The Hartree–Fock weight in H₃CBe⁺, from energy moments

H₃CBe⁺ has C–Be in that order along the threefold axis z, and one H in the yz plane. It has C–H = 1.11 Å, C–Be = 1.65 Å and ∠HCBe = 110°. Ĥ is the Coulomb Hamiltonian of 8 electrons (4 more are frozen) in 7 orbitals: 3a₁² 1e⁴ 4a₁² of Hartree–Fock (RHF) in cc-pVDZ, and the span of their 3 most occupied MP2 natural virtuals. Its rounded integrals define a finite-basis problem, not the continuum one. Energies are in mEh, with totals counted from E(RHF) = −53.922 Eh. The Fock levels are 3a₁ −1129 (53% on C), 1e −746 (57% on C), 4a₁ −674 (60% on C), 5a₁ 181 (61% on Be) and 2e 422 (57% on H). Percentages are uncertified weights of orbitals on sets of like atoms and, below, of vectors in excitations i → a of the RHF determinant (only the largest are listed).

ψ is the lowest of 260 ¹A′ states (in Cs), with energy E₀. Bound w = |⟨Φ|ψ⟩|², for the RHF determinant Φ, from its Lanczos coefficients a_k (diagonal) and b_k, which encode its energy moments, and a sharp floor under the second level. Bounds are rounded outwards. Widths are taken from the printed bounds; other table entries, intermediate steps and diagnostics use unrounded values.

As exceptions, (V/D)², the share of the variance and the share of the slack come from the printed numbers.

The second ¹A′ level (97% 1e → 5a₁), rounded down, is β = 520. A verified Cholesky factorization of Ĥ − β plus a rank-one term proves that only ψ lies below it (this step needs the whole matrix, and is not timed below). So w is Φ's whole weight below 520. These are the heaviest excitations in ψ, each with the norm V and mean energy D of its part of ĤΦ, and the first-order weight (V/D)² (all uncertified):
excitation | coupling V | energy D | (V/D)² | weight in ψ
1e² → 2e² | 191 | 1704 | 0.013 | 0.011
4a₁² → 5a₁² | 107 | 1067 | 0.010 | 0.0077
1e 4a₁ → 5a₁ 2e | 144 | 1585 | 0.0083 | 0.0059
3a₁ 1e → 5a₁ 2e | 48 | 1913 | 0.00063 | 0.00057
1e 4a₁ → 2e² | 36 | 1473 | 0.00060 | 0.00053

Their V² make up 90% of the variance, b₁² = 283.43². With a₁ = 0, Cantelli's inequality gives w ≥ 520²/(520² + 283.43²) ≈ 0.770. Next, a₂ = 1824.49, so the Ritz values are 912.245 ∓ √(912.245² + 283.43²) = −43.02 and 1867.51. As E₀ is below the first, averaging (Ĥ − 1867.51)² in Φ gives w ≤ (283.43² + 1867.51²)/1910.53² ≈ 0.978 (Gauss). For the other side, the pivots of the Lanczos matrix minus β start from d₁ = −520, with d₂ = 1824.49 − 520 + 283.43²/520 = 1459.0. Closing the chain with a* = β + b₂²/d₂ = 520 + 531.45²/1459.0 = 713.6 makes β an eigenvalue, with the levels −53.2, 520 and 2071.3 (Gauss–Radau) and the lowest eigenvector (1, −0.1878, 0.1301). No spectrum with these moments has less weight below β (Chebyshev–Markov–Stieltjes), so w ≥ 1/(1 + 0.1878² + 0.1301²) ≈ 0.950.

Repeating this for 7 steps (0.3 ms to find a_k and b_k), the lowest levels also enclose E₀ (Lehmann, Ritz). The last column uses the uncertified w = 0.97223:
k | a_k | b_k | d_k | a* | E₀ ≥ | E₀ ≤ | w ≥ | w ≤ | width/(1 − w)
1 | 0 | 283 | −520 | 366 | −154.5 | 0 | 0.770 | 1 | 8.3
2 | 1824 | 531 | 1459 | 714 | −53.3 | −43.0 | 0.950 | 0.978 | 1.0
3 | 2625 | 1091 | 1911 | 1143 | −47.2 | −45.5 | 0.9681 | 0.9739 | 0.21
4 | 2660 | 1060 | 1517 | 1260 | −46.40 | −46.06 | 0.9711 | 0.9727 | 0.058
5 | 3358 | 1193 | 2098 | 1198 | −46.214 | −46.154 | 0.97199 | 0.97232 | 0.012
6 | 3080 | 1010 | 1881 | 1062 | −46.1804 | −46.1712 | 0.972185 | 0.972243 | 0.0021
7 | 3349 | 1047 | 2287 | 1000 | −46.1747 | −46.1734 | 0.9722229 | 0.9722312 | 0.00030

At k = 3, 71% of the slack is in the lower bound, whose spectrum puts 0.0093 at 520. The true second level has no weight, and the heaviest excited levels have 0.0055 at 989 (76% 4a₁² → 5a₁²), 0.0034 at 1796 (40% 1e² → 2e²) and 0.0028 at 1884 (50% 3a₁ 1e → 5a₁ 2e), uncertified. Lowering β to 237 or 67 would leave w ≥ 0.956 or 0.889. Knowing E₀ = −46.17 would give Eckart's w ≥ 520/566.17 ≈ 0.918, and Gordon's w ≤ 1/(1 + (46.17/283.43)²) ≈ 0.975, and then [0.9688, 0.9727] at k = 2, [0.97161, 0.97229] at k = 3 and [0.97211, 0.97224] at k = 4.

Varying C–Be, with new orbitals each time:
C–Be | b₁ | a₂ | b₂ | β | w ≥ (Cantelli) | w at k = 2 | w later | heaviest excitation
1.40 Å | 266 | 1798 | 472 | 638 | 0.852 | [0.964, 0.980] | [0.9746, 0.9770] at k = 3 | 1.1% 1e² → 2e²
1.65 Å | 283 | 1824 | 531 | 520 | 0.770 | [0.950, 0.978] | [0.9711, 0.9727] at k = 4 | 1.1% 1e² → 2e²
1.90 Å | 292 | 1763 | 600 | 370 | 0.616 | [0.913, 0.975] | [0.9611, 0.9631] at k = 5 | 1.6% 4a₁² → 5a₁²
2.20 Å | 291 | 1694 | 651 | 262 | 0.447 | [0.852, 0.973] | [0.9423, 0.9451] at k = 6 | 3.3% 4a₁² → 5a₁²
2.60 Å | 286 | 1656 | 681 | 159 | 0.236 | [0.733, 0.973] | [0.9061, 0.9098] at k = 8 | 6.3% 4a₁² → 5a₁²

So w falls at each step from 1.40 Å to 2.60 Å.